Choosing moments to bound the energy of a C₁₂H₁₀ hydrocarbon with one square and one hexagon in the Pariser–Parr–Pople model

The molecule is C₁₂H₁₀, with the SMILES C=C1C=CC1=C1C=CC=CC1=C. Its 12 carbons, numbered in that order, have one π orbital each, and the 13 bonds are 1–2–…–12, 2–5 and 6–11. The Hamiltonian is H = −Σ tᵢⱼhᵢⱼ + U Σ nᵢ↑nᵢ↓ + Σ Vᵢⱼ(nᵢ − 1)(nⱼ − 1), where hᵢⱼ = Σσ (c†ᵢσ cⱼσ + h.c.) hops along a bond. The hopping tᵢⱼ is 2.6 eV on 1–2, 3–4, 5–6, 7–8, 9–10 and 11–12, and 2.2 eV on the other bonds, with U = 11.26 eV. The geometry is idealized as flat, with bonds of 1.4 Å, regular rings and radial bonds from the rings; 2–5–6–11 is trans. The last sum has each pair of atoms once. At r Å apart, Vᵢⱼ is Ohno's form U/√(1 + (Ur/14.4)²) rounded to 0.01 eV, which at the shortest distances gives 7.59 eV at 1.40 Å, 6.11 eV at 1.98 Å and 5.25 eV at 2.425 Å.

E₀ is the lowest energy of this finite lattice model with 12 π electrons. Which of 11 families of constraints raise a lower bound on it most cheaply?

Bounds are rounded outwards (lower ones down, upper ones up), and in the table of candidates, shares between 1.5% and 2% are rounded down. Unless stated otherwise, gaps and percentages come from the printed numbers.

The Hückel levels are ±5.651, ±4.673, ±3.083, ±2.724, ±1.766 and ±0.789 eV, so 12 free electrons close a shell below a gap of 1.578 eV, at a total of −37.37 eV. With the interaction, the best determinant found, which breaks spin symmetry with |n↑ − n↓| up to 0.48, gives E₀ ≤ −25.098 eV, and a Lanczos vector of spin 0 over 853,776 determinants gives E₀ ≤ −26.974 eV. Their difference, 1.876 eV, serves as the correlation energy.

A ground state makes the matrix ⟨A†B⟩ positive semidefinite for A, B in any list of operators, and has ⟨A†(Σnᵢ − 12)⟩ = 0, so the least ⟨H⟩ under these conditions is a lower bound. The first list has 1, cᵢσ, nᵢ, nᵢ↑nᵢ↓, cᵢ↑cᵢ↓, the spins Sᵢ and their adjoints. Averaging over spin rotations and particle–hole conjugation leaves 312 unknown moments, and the bound is −37.372 eV, which up to rounding is no better than dropping the interaction. No state has the optimal moments found. They make atom 2 empty, single and double with probabilities p₀ = 0.000, p₁ = 1.000 and p₂ = 0.000, for which Cauchy–Schwarz limits √(⟨h₁₂⟩² + ⟨h₂₃⟩² + ⟨h₂₅⟩²) to √(8p₁)(√p₀ + √p₂) = 0.00, yet they have √(1.789² + 0.653² + 0.602²) = 2.00.

At atom 2 the equations of motion are
  [c₂↑, H] = −2.6c₁↑ − 2.2c₃↑ − 2.2c₅↑ + 11.26n₂↓c₂↑ + φc₂↑,
  [n₂↓c₂↑, H] = 11.26n₂↓c₂↑ + φn₂↓c₂↑ − 2.6(n₂↓c₁↑ − S⁻₂c₁↓ + c†₁↓c₂↑c₂↓) − 2.2(n₂↓c₃↑ − S⁻₂c₃↓ + c†₃↓c₂↑c₂↓) − 2.2(n₂↓c₅↑ − S⁻₂c₅↓ + c†₅↓c₂↑c₂↓),
where φ = 7.59(n₁ − 1) + 7.59(n₃ − 1) + 7.59(n₅ − 1) + 6.11(n₄ − 1) + … is the potential of the other atoms.
They suggest some of these 11 candidates, each taken together with adjoints, spin-rotated images and i ↔ j:
- Hubbard operators: nᵢ↓cᵢ↑ on the 12 atoms
- bond hops: c†ᵢσ cⱼσ′ on the 13 bonds
- bond pairs: cᵢσ cⱼσ′ on the 13 bonds
- spin-dressed electrons: Sᶻᵢcⱼ↑ + S⁻ᵢcⱼ↓ on the 13 bonds
- charge-dressed electrons: nᵢcⱼ↑ on the 13 bonds
- electron triples: cᵢ↑cᵢ↓cⱼ↑ on the 13 bonds
- distant spin dressings: Sᶻᵢcₖ↑ + S⁻ᵢcₖ↓ on the 16 pairs i, k two bonds apart
- distant charge dressings: nᵢcₖ↑ on the 16 pairs i, k two bonds apart
- two-site density matrices: ρ ⪰ 0 on the 13 bonds
- three-site density matrices: ρ ⪰ 0 on the 18 connected triples
- stationarity conditions: ⟨[H, A†B]⟩ = 0, true of any eigenstate, for A and B of the form cᵢ↑ or nᵢ↓cᵢ↑

Each round tries every candidate left. The table gives the share of the remaining gap that it closes, and in brackets the moments that it adds. Of those that close at least 2% and a third of the round's largest share, the best per added moment is kept. A row ends when its family is kept. We stop after six rounds. Figures for sets whose bounds aren't printed use unrounded values.

candidate | round 1 | round 2 | round 3 | round 4 | round 5 | round 6
Hubbard operators | 55% (96) | 40% (83)
bond hops | 75% (422) | 67% (422) | 58% (422)
bond pairs | 30% (156) | 6% (156) | 0% (156) | 4% (116) | 3% (116) | 1% (116)
spin-dressed electrons | 0% (281) | 28% (268) | 15% (398) | 25% (380) | 41% (620)
charge-dressed electrons | 44% (281) | 24% (268) | 48% (398) | 31% (380)
electron triples | 0% (187) | 0.2% (174) | 0% (174) | 7% (156) | 0.4% (156) | 0% (156)
distant spin dressings | 0% (384) | 1.8% (384) | 6% (544) | 14% (544) | 20% (886) | 19% (1120)
distant charge dressings | 0% (384) | 6% (384) | 28% (544) | 13% (544) | 30% (782) | 29% (1050)
two-site density matrices | 26% (13)
three-site density matrices | 51% (657) | 34% (644) | 28% (612) | 23% (522) | 16% (450) | 13% (378)
stationarity conditions | 0% (132) | 0% (132) | 0% (132) | 0% (132) | 0% (132) | 0% (132)

round | added | moments | largest block | seconds for the kept set | E₀ ≥ | gap/correlation energy
1 | two-site density matrices | 325 | 13 | 0.2 | −34.620 | 408%
2 | Hubbard operators | 408 | 24 | 0.3 | −31.556 | 244%
3 | bond hops | 830 | 26 | 1.1 | −28.886 | 102%
4 | charge-dressed electrons | 1210 | 50 | 2.0 | −28.296 | 70%
5 | spin-dressed electrons | 1830 | 76 | 5.4 | −27.752 | 41%
6 | three-site density matrices | 2208 | 76 | 11 | −27.648 | 36%

The spin-dressed electrons work together with the two-site density matrices: they raise the bound by under 0.001 eV in round 1, but by 2.146 eV in round 2. Once the two-site density matrices are in, the gain from bond pairs falls from 3.131 eV to 0.492 eV. Leaving one family out of the final set multiplies its gap by 1.00 (two-site density matrices), 1.35 (Hubbard operators), 2.7 (bond hops), 1.56 (charge-dressed electrons), 1.65 (spin-dressed electrons) and 1.15 (three-site density matrices).

Here are some uncertified moments of the optima found, beside the trial state's. Spin correlations are left out where the energy needn't fix them yet.

moment | round 1 | round 2 | round 6 | trial state
⟨n₁↑n₁↓⟩ | 0.110 | 0.152 | 0.158 | 0.162
⟨n₂↑n₂↓⟩ | 0.110 | 0.200 | 0.189 | 0.188
⟨n₃↑n₃↓⟩ | 0.062 | 0.161 | 0.162 | 0.172
⟨n₄↑n₄↓⟩ | 0.062 | 0.168 | 0.175 | 0.178
⟨n₅↑n₅↓⟩ | 0.058 | 0.186 | 0.180 | 0.182
⟨n₆↑n₆↓⟩ | 0.058 | 0.215 | 0.200 | 0.198
⟨n₇↑n₇↓⟩ | 0.077 | 0.192 | 0.183 | 0.187
⟨h₁₂⟩ | 1.635 | 1.652 | 1.681 | 1.731
⟨h₂₃⟩ | 0.935 | 0.683 | 0.599 | 0.555
⟨h₂₅⟩ | 0.664 | 0.680 | 0.590 | 0.513
⟨h₃₄⟩ | 1.302 | 1.513 | 1.521 | 1.632
⟨h₄₅⟩ | 0.945 | 0.766 | 0.763 | 0.647
⟨h₅₆⟩ | 1.270 | 1.341 | 1.347 | 1.448
⟨h₆₇⟩ | 1.065 | 0.938 | 0.869 | 0.759
⟨S₁·S₂⟩ | – | – | −0.410 | −0.427
⟨S₂·S₃⟩ | – | – | −0.067 | −0.054
⟨S₂·S₅⟩ | – | – | −0.058 | −0.040
⟨S₃·S₄⟩ | – | – | −0.356 | −0.385
⟨S₄·S₅⟩ | – | – | −0.117 | −0.074
⟨S₅·S₆⟩ | – | – | −0.275 | −0.305

With the multipliers checked in interval arithmetic, the families kept give −27.648 ≤ E₀ ≤ −26.974 eV.